Where Temple's bound loses for ¹Σg⁺, ³Σu⁺ and ¹Σu⁺ in two electrons on four charges 5/4 (line with spacings R, 3R/2 and R, R = 1.5 bohr)

Two electrons move in the continuum around fixed point charges: X(1), X(2), X(3) and X(4) lie on a line in that order, with spacings R, 3R/2 and R, where R = 1.5. In atomic units Ĥ = h₁ + h₂ + 1/r₁₂, with h = −∇²/2 − (5/4)/r_X(1) − (5/4)/r_X(2) − (5/4)/r_X(3) − (5/4)/r_X(4). Energies omit the Coulomb energy among the centres, 2·(25/16)/1.5 + (25/16)/2.25 + 2·(25/16)/3.75 + (25/16)/5.25 ≈ 3.909. The point group is D∞h, of whose rotations about the z axis only multiples of 45° are used to sort the states. In each of the sectors ¹Σg⁺ (totally symmetric), ³Σu⁺ (transforming like z) and ¹Σu⁺, the levels are E₀ ≤ E₁ ≤ …, with each multiplet counted once. How is a trial function's residual spread over kinetic energy, and what does weighting it gain?

Bounds are rounded outwards (lower ones and ρ down, upper ones up), and gaps and percentages come from the printed numbers. Gaps, w and w·m are rounded up, and shares of ‖r‖² down.

Certified lower bounds on the levels of h include −2.6088 (1σg), −2.4339 (1σu), −1.8564 (2σg) and −1.5404 (2σu). Their sums bound the levels of Ĥ, as the repulsion is positive. Bazley's projection, 1/r₁₂ ≥ (Q r₁₂ Q)⁻¹ with Q spanned by the pairs of 26 orbitals, restores part of it:

sector | some low configurations without repulsion | Bazley's E₀ ≥ | Bazley's E₁ ≥
¹Σg⁺ | (1σg)² −5.2176, (1σu)² −4.8678, 1σg 2σg −4.4652 | −4.7658 | −4.2954
³Σu⁺ | 1σg 1σu −5.0427, 1σu 2σg −4.2903, 1σg 2σu −4.1492 | −4.7214 | −3.9431
¹Σu⁺ | 1σg 1σu −5.0427, 1σu 2σg −4.2903, 1σg 2σu −4.1492 | −4.3632 | −3.8966

For a normalized ψ of K symmetrized correlated Gaussians, λ = ⟨Ĥ⟩ is an upper bound and r = (Ĥ − λ)ψ is the residual. If λ < ρ ≤ E₁, then (Ĥ − E₀)(Ĥ − ρ) ≥ 0, which gives Temple's E₀ ≥ λ − ‖r‖²/(ρ − λ). Even with half its kinetic energy, h is certified to stay above −3.8. So with T the electrons' kinetic energy and any s > 0, Ĥ + c ≥ (T + s)/2 for c = 7.6 + s/2. Dividing the product by Ĥ + c discounts the residual's short wavelengths, and gives the weighted bound E₀ ≥ λ − μ(ρ + c)/(ρ − λ) for a certified μ ≥ 2⟨r|(T + s)⁻¹|r⟩. Both norms are rounded up far enough to cover the rounding of λ.

Both norms come from m(t) = ⟨r|exp(−tT)|r⟩, in which kinetic energies above about 1/t are damped: ‖r‖² = m(0), and μ must be at least 2∫exp(−st)m(t)dt over t > 0. That integrand is convex, so trapezoids overestimate it, and any μ ≥ Σ w·m will do. The weight w is exp(−st) times the lengths of the intervals beside t, with 2/s for the unbounded one. Each sector's first table has m for several bases, and that sum for the largest, all rounded up. Its second compares some smaller bases' gaps with their error, estimated by the height δ of their λ above the best one.

¹Σg⁺ has ρ = −4.296, s = 1 and c = 8.1:

t | m, K = 16 | m, K = 64 | m, K = 256 | w | w·m
0 | 0.709 | 0.175 | 0.0232 | 5.00×10⁻⁶ | 1.16×10⁻⁷
5×10⁻⁶ | not computed | not computed | 0.00240 | 2.00×10⁻⁵ | 4.80×10⁻⁸
2×10⁻⁵ | not computed | not computed | 0.000855 | 9.50×10⁻⁵ | 8.13×10⁻⁸
0.0001 | not computed | 0.0384 | 0.000248 | 0.000480 | 1.20×10⁻⁷
0.0005 | not computed | 0.0122 | 7.71×10⁻⁵ | 0.00190 | 1.47×10⁻⁷
0.002 | 0.181 | 0.00412 | 2.81×10⁻⁵ | 0.00949 | 2.67×10⁻⁷
0.01 | 0.0616 | 0.00115 | 8.64×10⁻⁶ | 0.0476 | 4.12×10⁻⁷
0.05 | 0.0151 | 0.000263 | 1.82×10⁻⁶ | 0.181 | 3.30×10⁻⁷
0.2 | 0.00271 | 3.93×10⁻⁵ | 2.28×10⁻⁷ | 0.778 | 1.78×10⁻⁷
1 | 0.000143 | 2.16×10⁻⁶ | 9.35×10⁻⁹ | 1.04 | 9.73×10⁻⁹

The sum is at most 1.71×10⁻⁶. With μ = 1.71×10⁻⁶ and λ = −4.7552813 the gap is 1.71×10⁻⁶·3.804/0.4592813 ≤ 0.0000142, against Temple's 0.0232/0.4592813 ≤ 0.0506. So E₀ ∈ [−4.7552955, −4.7552813].

K | λ | δ | ‖r‖² | μ | Temple gap/δ | weighted gap/δ
1 | −4.463 | 0.292 | 2.05 | 0.407 | 42 | 32
2 | −4.600 | 0.155 | 2.19 | 0.287 | 46 | 23
4 | −4.698 | 0.0573 | 1.81 | 0.107 | 79 | 18
8 | −4.735 | 0.0203 | 1.16 | 0.0401 | 130 | 17
16 | −4.7507 | 0.00458 | 0.709 | 0.0112 | 340 | 20

³Σu⁺ has ρ = −3.944, s = 2 and c = 8.6:

t | m, K = 16 | m, K = 64 | m, K = 256 | w | w·m
0 | 0.553 | 0.112 | 0.0186 | 5.00×10⁻⁶ | 9.30×10⁻⁸
5×10⁻⁶ | not computed | not computed | 0.000983 | 2.00×10⁻⁵ | 1.97×10⁻⁸
2×10⁻⁵ | not computed | not computed | 0.000353 | 9.50×10⁻⁵ | 3.36×10⁻⁸
0.0001 | not computed | 0.0129 | 0.000120 | 0.000480 | 5.76×10⁻⁸
0.0005 | 0.192 | 0.00472 | 4.70×10⁻⁵ | 0.00190 | 8.93×10⁻⁸
0.002 | 0.0840 | 0.00158 | 2.07×10⁻⁵ | 0.00947 | 1.97×10⁻⁷
0.01 | 0.0317 | 0.000504 | 6.45×10⁻⁶ | 0.0471 | 3.04×10⁻⁷
0.05 | 0.00823 | 0.000128 | 1.25×10⁻⁶ | 0.172 | 2.15×10⁻⁷
0.2 | 0.00165 | 1.86×10⁻⁵ | 1.55×10⁻⁷ | 0.637 | 9.88×10⁻⁸
1 | 0.000135 | 1.18×10⁻⁶ | 9.30×10⁻⁹ | 0.244 | 2.27×10⁻⁹

The sum is at most 1.12×10⁻⁶. With μ = 1.12×10⁻⁶ and λ = −4.71663962 the gap is 1.12×10⁻⁶·4.656/0.77263962 ≤ 0.00000675, against Temple's 0.0186/0.77263962 ≤ 0.0241. So E₀ ∈ [−4.71664637, −4.71663962].

K | λ | δ | ‖r‖² | μ | Temple gap/δ | weighted gap/δ
4 | −4.675 | 0.0416 | 1.50 | 0.0684 | 49 | 10
8 | −4.704 | 0.0126 | 1.16 | 0.0254 | 121 | 12
16 | −4.7141 | 0.00254 | 0.553 | 0.00544 | 283 | 13
32 | −4.71625 | 0.000390 | 0.310 | 0.000931 | 1029 | 14
64 | −4.716602 | 3.76×10⁻⁵ | 0.112 | 9.92×10⁻⁵ | 3855 | 16

¹Σu⁺ has ρ = −3.897, s = 2 and c = 8.6:

t | m, K = 16 | m, K = 64 | m, K = 256 | w | w·m
0 | 0.845 | 0.170 | 0.0239 | 2.00×10⁻⁵ | 4.78×10⁻⁷
2×10⁻⁵ | not computed | not computed | 0.00136 | 0.000100 | 1.36×10⁻⁷
0.0001 | not computed | 0.0446 | 0.000472 | 0.000480 | 2.27×10⁻⁷
0.0005 | not computed | 0.0169 | 0.000174 | 0.00190 | 3.31×10⁻⁷
0.002 | 0.274 | 0.00658 | 7.38×10⁻⁵ | 0.00947 | 6.99×10⁻⁷
0.01 | 0.0842 | 0.00190 | 2.32×10⁻⁵ | 0.0471 | 1.10×10⁻⁶
0.05 | 0.0225 | 0.000428 | 4.84×10⁻⁶ | 0.172 | 8.33×10⁻⁷
0.2 | 0.00466 | 7.25×10⁻⁵ | 6.87×10⁻⁷ | 0.637 | 4.38×10⁻⁷
1 | 0.000287 | 4.35×10⁻⁶ | 2.81×10⁻⁸ | 0.244 | 6.86×10⁻⁹

The sum is at most 4.25×10⁻⁶. With μ = 4.25×10⁻⁶ and λ = −4.3191274 the gap is 4.25×10⁻⁶·4.703/0.4221274 ≤ 0.0000474, against Temple's 0.0239/0.4221274 ≤ 0.0567. So E₀ ∈ [−4.3191748, −4.3191274].

K | λ | δ | ‖r‖² | μ | Temple gap/δ | weighted gap/δ
2 | −4.163 | 0.156 | 1.81 | 0.216 | 44 | 24
4 | −4.241 | 0.0781 | 1.42 | 0.0984 | 53 | 17
8 | −4.289 | 0.0301 | 1.26 | 0.0510 | 107 | 20
32 | −4.3178 | 0.00133 | 0.461 | 0.00316 | 824 | 27
64 | −4.31899 | 0.000137 | 0.170 | 0.000344 | 2941 | 28

At most 2.72 m(t) of ‖r‖² can lie at kinetic energies T < 1/t, so the rest lies higher. That share is shown for the largest basis, using a lower bound on its ‖r‖². The table also gives the factors by which the error and the two norms fall as K grows, and the enclosure's width relative to the ionization energy (the ion's ground energy, from a separate trial function, less this level's upper bound: −2.608 + 4.755 = 2.147 for ¹Σg⁺, −2.608 + 4.716 = 2.108 for ³Σu⁺, −2.608 + 4.319 = 1.711 for ¹Σu⁺).

sector | share of ‖r‖² | K | δ falls by | μ by | ‖r‖² by | width | seconds for the largest basis
¹Σg⁺ | 1 − 2.72·0.00240/0.0231 ≥ 71% at T > 200000 | 4 → 16 | 13 | 9.6 | 2.6 | 0.00066% | 50
³Σu⁺ | 1 − 2.72·0.000983/0.0184 ≥ 85% at T > 200000 | 16 → 64 | 68 | 55 | 4.9 | 0.00032% | 51
¹Σu⁺ | 1 − 2.72·0.00136/0.0237 ≥ 84% at T > 50000 | 8 → 64 | 220 | 148 | 7.4 | 0.0028% | 56